Ground-state bootstrap of a chain of double wells

On the whole of ℝ³, with ħ = 1, H = ½(p_x² + p_y² + p_z²) + V and
  V = −0.5(x² + y² + z²) + (x⁴ + y⁴ + z⁴) + 0.5(xy + yz).
Bound the ground energy E₀ on both sides.

Bounds, including derived ones, are rounded outwards (lower ones down, upper ones up). Widths and growth factors come from the printed numbers, and keep two significant digits.

Expanded, V = x⁴ + y⁴ + z⁴ − 0.5x² + 0.5xy − 0.5y² + 0.5yz − 0.5z². The ground state is invariant under (x, y, z) → (−x, −y, −z) and (x, z) → (z, x). The partial derivatives of V are
  V_x = 4x³ − x + 0.5y
  V_y = 4y³ + 0.5x − y + 0.5z
  V_z = 4z³ + 0.5y − z
Stationarity, ⟨[H, O]⟩ = 0, gives
  O = xp_x: ⟨p_x²⟩ = 4⟨x⁴⟩ − ⟨x²⟩ + 0.5⟨xy⟩
  O = yp_y: ⟨p_y²⟩ = 4⟨y⁴⟩ + 0.5⟨xy⟩ − ⟨y²⟩ + 0.5⟨yz⟩
  O = xp_y − yp_x: −4⟨x³y⟩ + 4⟨xy³⟩ + 0.5⟨x²⟩ + 0.5⟨xz⟩ − 0.5⟨y²⟩ = 0
  O = yp_z − zp_y: −4⟨y³z⟩ + 4⟨yz³⟩ − 0.5⟨xz⟩ + 0.5⟨y²⟩ − 0.5⟨z²⟩ = 0
So E₀ = ⟨ε⟩, with ε = 3x⁴ + 3y⁴ + 3z⁴ − x² + xy − y² + yz − z².

Every state has ⟨O†O⟩ ≥ 0, and the ground state also has ⟨O†[H, O]⟩ ≥ 0, as O cannot lower its energy. For O = ∂_x + W, with a polynomial W, these are ⟨P⟩ ≥ 0 and ⟨N⟩ ≥ 0, where
  P = xV_x + W² − W_x, N = ½V_xx − 2WV_x + 0.5|∇W|², and likewise in the other variables.

From below:
  O = ∂_x + x + 0.2y: P₁ = 4x⁴ + 0.9xy + 0.04y² − 1
  O = ∂_y + 0.2x + y + 0.2z: P₂ = 4y⁴ + 0.04x² + 0.9xy + 0.08xz + 0.9yz + 0.04z² − 1
  O = ∂_z + 0.2y + z: P₃ = 4z⁴ + 0.04y² + 0.9yz − 1
  ε − 0.5P₁ − 0.5P₂ − 0.5P₃ = x⁴ + y⁴ + z⁴ − 1.02x² + 0.1xy − 0.04xz − 1.04y² + 0.1yz − 1.02z² + 1.5
This equals 0.55 + vᵀGv, where the positive pivots of G's Gaussian elimination show that it is a sum of squares:
  v = (z², yz, y², xz, xy, x², 1), G = [1, 0, −0.05, 0, −0.04, −0.05, −0.51; 0, 0.1, 0, 0.04, −0.016, −0.04, 0.05; −0.05, 0, 1, 0.016, 0, −0.05, −0.52; 0, 0.04, 0.016, 0.1, 0.04, 0, −0.02; −0.04, −0.016, 0, 0.04, 0.1, 0, 0.05; −0.05, −0.04, −0.05, 0, 0, 1, −0.51; −0.51, 0.05, −0.52, −0.02, 0.05, −0.51, 0.95], pivots ≈ 1.0, 0.10, 1.0, 0.084, 0.070, 0.97, 0.031
Hence E₀ ≥ 0.55.

From above:
  O = ∂_x + 2.8x + 0.1y: N₄ = −22.4x⁴ − 0.8x³y + 11.6x² − 2.6xy − 0.1y² + 3.425
  O = ∂_y + 0.1x + 2.8y + 0.1z: N₅ = −0.8xy³ − 22.4y⁴ − 0.8y³z − 0.1x² − 2.6xy − 0.2xz + 11.6y² − 2.6yz − 0.1z² + 3.43
  O = ∂_z + 0.1y + 2.8z: N₆ = −0.8yz³ − 22.4z⁴ − 0.1y² − 2.6yz + 11.6z² + 3.425
  −ε − 0.16N₄ − 0.16N₅ − 0.16N₆ = 0.584x⁴ + 0.128x³y + 0.128xy³ + 0.584y⁴ + 0.128y³z + 0.128yz³ + 0.584z⁴ − 0.84x² − 0.168xy + 0.032xz − 0.824y² − 0.168yz − 0.84z² − 1.6448
This equals −2.6 + vᵀGv:
  v = (z², yz, y², xz, xy, x², 1), G = [0.584, 0.064, −0.013, 0, −0.0062, −0.007, −0.42; 0.064, 0.026, 0.064, 0.0062, 0.0127, −0.0062, −0.084; −0.013, 0.064, 0.584, −0.0127, 0.064, −0.013, −0.412; 0, 0.0062, −0.0127, 0.014, 0.0062, 0, 0.016; −0.0062, 0.0127, 0.064, 0.0062, 0.026, 0.064, −0.084; −0.007, −0.0062, −0.013, 0, 0.064, 0.584, −0.42; −0.42, −0.084, −0.412, 0.016, −0.084, −0.42, 0.9552], pivots ≈ 0.58, 0.019, 0.36, 0.0087, 0.014, 0.27, 0.021
Hence E₀ ≤ 2.6.

Give weight 1 to x, y and z and weight 2 to each momentum. Both conditions, for all O up to a total weight, and stationarity, for products of two such O, form a semidefinite program in the moments. Its least and greatest ⟨H⟩ bound E₀, and its duals are checked exactly. The width between the bounds is relative to the zero-point energy, E₀ − min V ≈ 2.05.

constraints | free moments | lower | upper | width | seconds
⟨V⟩ with position moments only | 13 | −0.5281 | none | — | 0.04
weight 2, without ⟨O†[H, O]⟩ ≥ 0 | 12 | 0.68 | none | — | 0.05
weight 2 (13 operators) | 12 | 0.68 | 2.56 | 0.92 | 0.08
weight 3 (32 operators) | 32 | 1.513 | 1.67 | 0.077 | 0.2
weight 4 (71 operators) | 65 | 1.526248 | 1.5299 | 0.0018 | 1
weight 5 (140 operators) | 129 | 1.52632026 | 1.5263294 | 4.5×10⁻⁶ | 9
weight 6 (259 operators) | 225 | 1.52632051 | 1.52632060 | 4.4×10⁻⁸ | 83

Trial states give E₀ ≤ 1.545 (Hartree product) and E₀ ≤ 1.52632053 (24 oscillator states a variable). The bootstrap's upper bound passes the first at weight 4.

With constraints left out at weight 4, each bound's distance from the opposite end of the best interval, [1.52632051, 1.52632053], grows by the factor in brackets:

restriction | lower | upper
momenta appear in no product | 1.502 (×340) | 2.53 (×280)
no O above weight 2 mixes variables | 1.52600 (×4.4) | 1.5323 (×1.7)
⟨O†O⟩ only without momenta | 0.93 (×8200) | 1.86 (×93)
⟨O†O⟩ only to weight 3 | 1.514 (×170) | 1.589 (×18)
no O of weight 4 acts on y | 1.5219 (×61) | 1.576 (×14)

The same constraints bound other means. The further columns are uncertified.

mean of | certified at weight 4 | a loose optimum at weight 2, without ⟨O†[H, O]⟩ ≥ 0 | Hartree product state
x² | [0.3294, 0.3317] | 0.5252 | 0.33
y² | [0.3332, 0.3358] | 0.55 | 0.33
xy | [−0.0372, −0.0355] | −0.14 | 0 within 10⁻⁴
xz | [0.0050, 0.0068] | 0.049 | 0 within 10⁻⁴
x⁴ | [0.28615, 0.28694] | 0.2758 | 0.28
p_x² | [0.7968, 0.7982] | 0.51 | 0.80

The loose optimum has ⟨x⁴⟩/⟨x²⟩² = 1.00, as if |x| took a single value, while the true ratio is in [2.600, 2.645]. O = −0.82x + y − 0.82z + 0.08x³ − 0.02x²y − 0.02yz² + 0.08z³ has zero mean, ⟨O[H, O]⟩ ≤ 1.0446 and ⟨O²⟩ ≥ 0.8084, so E₁ − E₀ ≤ 1.293 (diagonalization gives 1.268). The variance of x is at least 0.329, so the dipole sum rule makes its polarizability at least 4 × 0.329² ≥ 0.432.